Bounds from concavity in the Hubbard model on a chain with triangles, hexagons and four sites per cell at n = 1

Spin-½ electrons move on an infinite one-dimensional lattice with sites A, B, C and D in each cell. Each cell's bonds, with the far end's cell offset in brackets, are of five types:
  α: A–C
  β: A–D
  γ: C–D
  δ: A–A(1)
  ζ: B–C(1), C–B(1)
Coordination numbers are 4 for A and C, and 2 for B and D.

  H = −Σ_bonds t T_ij + Σ_sites U d_i,

with T_ij = Σ_σ (c†_iσ c_jσ + h.c.), n_i = n_i↑ + n_i↓ and d_i = n_i↑ n_i↓. Here t = 1 and U = 8. There is n = 1 electron per site, and e is the ground-state energy per site. What do energy bounds at other values of U prove about w = ⟨∂H/∂U⟩ per site, in any ground state at U = 8?

Bounds on e and w are rounded outwards (lower ones down, upper ones up). Gaps come from the printed numbers.

Here w = 0.25⟨d_i on A⟩ + 0.25⟨d_i on B⟩ + 0.25⟨d_i on C⟩ + 0.25⟨d_i on D⟩, averaged over equivalent terms. The ground state at U = 8 is a trial state at any other U, so e(U) ≤ e(8) + (U − 8)w. A lower bound at a larger U therefore limits w from below, and one at a smaller U from above.

Lower bounds come from Anderson's argument. In a symmetry-averaged state equivalent terms have equal means, so one cell of H − μ Σ n_i has the same mean as any cluster operator h with the same total coefficient for each type of term. That mean is at least the lowest level of h over all particle numbers, or the sum of these if several clusters share h. The coefficients are optimized on the sites A0 C0 D0 A1 (I) and A0 C0 D0 B1 (II), and then on A0 B0 A1 C1 D1 A2 B2 C3, there with T_ij and S_i·S_j allowed on further pairs (S_i the spin at i), in 31 s a point. Sites are named by position, so B1 is site B of cell 1. Upper bounds are from matrix-product states of bond dimension up to 56. The gap between the two is given relative to the energy that the upper bound gains over uncorrelated sites, filled at random so as to minimize just the on-site terms. These have energy 0.

At U = 8, with sites numbered from 1 as listed, the coefficients on four sites, at μ = 3.54, round to
  h on I = −0.38 T_12 − 0.85 T_13 − 0.18 T_23 − T_14 + 6.57 d_1 + 1.45 d_4 − 0.01 d_2 + 5.32 d_3 − 3.07 n_1 − 0.46 n_4 − 0.02 n_2 − 2.34 n_3.
  h on II = −0.62 T_12 − 0.15 T_13 − 0.82 T_23 − 2 T_24 − 0.02 d_1 + 8 d_4 + 8.01 d_2 + 2.68 d_3 − 0.01 n_1 − 3.54 n_4 − 3.52 n_2 − 1.2 n_3.
With 0, 1, 2, … electrons the lowest levels are about 0.00, −3.89, −6.34, −6.991, −6.991, −6.993, −5.80, −2.79, 1.55 on I; 0.00, −5.65, −9.11, −10.203, −10.202, −10.197, −8.76, −4.44, 2.13 on II. The proved minima give e ≥ [−6.9929 − 10.2032 + 3.54 × 4]/4 ≥ −0.760. A separate certificate, not shown, has less rounded coefficients, and its own minima over all particle numbers give −0.758.

At U = 16, the coefficients on four sites, at μ = 7.6, round to
  h on I = −0.41 T_12 − 0.87 T_13 − 0.2 T_23 − T_14 + 13.87 d_1 + 2.14 d_4 − 0.01 d_2 + 10.5 d_3 − 6.72 n_1 − 0.88 n_4 − 5 n_3.
  h on II = −0.59 T_12 − 0.13 T_13 − 0.8 T_23 − 2 T_24 − 0.01 d_1 + 16 d_4 + 16.01 d_2 + 5.5 d_3 − 7.6 n_4 − 7.6 n_2 − 2.6 n_3.
The levels are about 0.00, −7.25, −12.18, −13.219, −13.216, −13.215, −11.79, −6.37, 1.30 on I; 0.00, −9.67, −16.33, −18.874, −18.875, −18.873, −16.01, −8.56, 1.90 on II. The proved minima give e ≥ [−13.2195 − 18.8746 + 7.6 × 4]/4 ≥ −0.424. A separate certificate with less rounded coefficients gives −0.423.

The table's other lower bounds, including all those on 8 sites, come from separate certificates that are not shown. Unless stated otherwise, what follows uses the better lower bound in each row.
U | lower bound, 4 sites | lower bound, 8 sites | upper bound | gap
0 | −1.891 | −1.525 | – | –
2 | −1.464 | −1.097 | – | –
4 | −1.150 | −0.788 | −0.659 | 20%
6 | −0.923 | −0.580 | – | –
8 | −0.758 | −0.446 | −0.377 | 18%
12 | −0.547 | −0.298 | – | –
16 | −0.423 | −0.223 | −0.198 | 13%
24 | −0.288 | −0.147 | – | –
32 | −0.218 | −0.110 | – | –

The chords from U = 8 are:
  to 0: w ≤ (−0.377 + 1.525)/8 ≤ 0.144
  to 2: w ≤ (−0.377 + 1.097)/6 ≤ 0.120
  to 4: w ≤ (−0.377 + 0.788)/4 ≤ 0.103
  to 6: w ≤ (−0.377 + 0.580)/2 ≤ 0.102
  to 12: w ≥ (−0.298 + 0.377)/4 ≥ 0.019
  to 16: w ≥ (−0.223 + 0.377)/8 ≥ 0.019
  to 24: w ≥ (−0.147 + 0.377)/16 ≥ 0.014
  to 32: w ≥ (−0.110 + 0.377)/24 ≥ 0.011
So 0.019 ≤ w ≤ 0.102, from U = 12 and 6. The trial state has 0.042 (uncertified). With four sites the range is 0.006 to 0.182.

At U = 4 the best chords go to 8 and 0: w ≥ (−0.446 + 0.659)/4 ≥ 0.053 and w ≤ (−0.659 + 1.525)/4 ≤ 0.217, against 0.114 in the trial state.
At U = 16 the best chords go to 24 and 12: w ≥ (−0.147 + 0.198)/8 ≥ 0.006 and w ≤ (−0.198 + 0.298)/4 ≤ 0.025, against 0.012 in the trial state.
Thus w falls by at least 0.028 from U = 4 to 16. Concavity also fills in the table: e(10) is at least the average of −0.446 and −0.298, so at least −0.372, and at most −0.377 + 2 × (0.102) ≤ −0.173.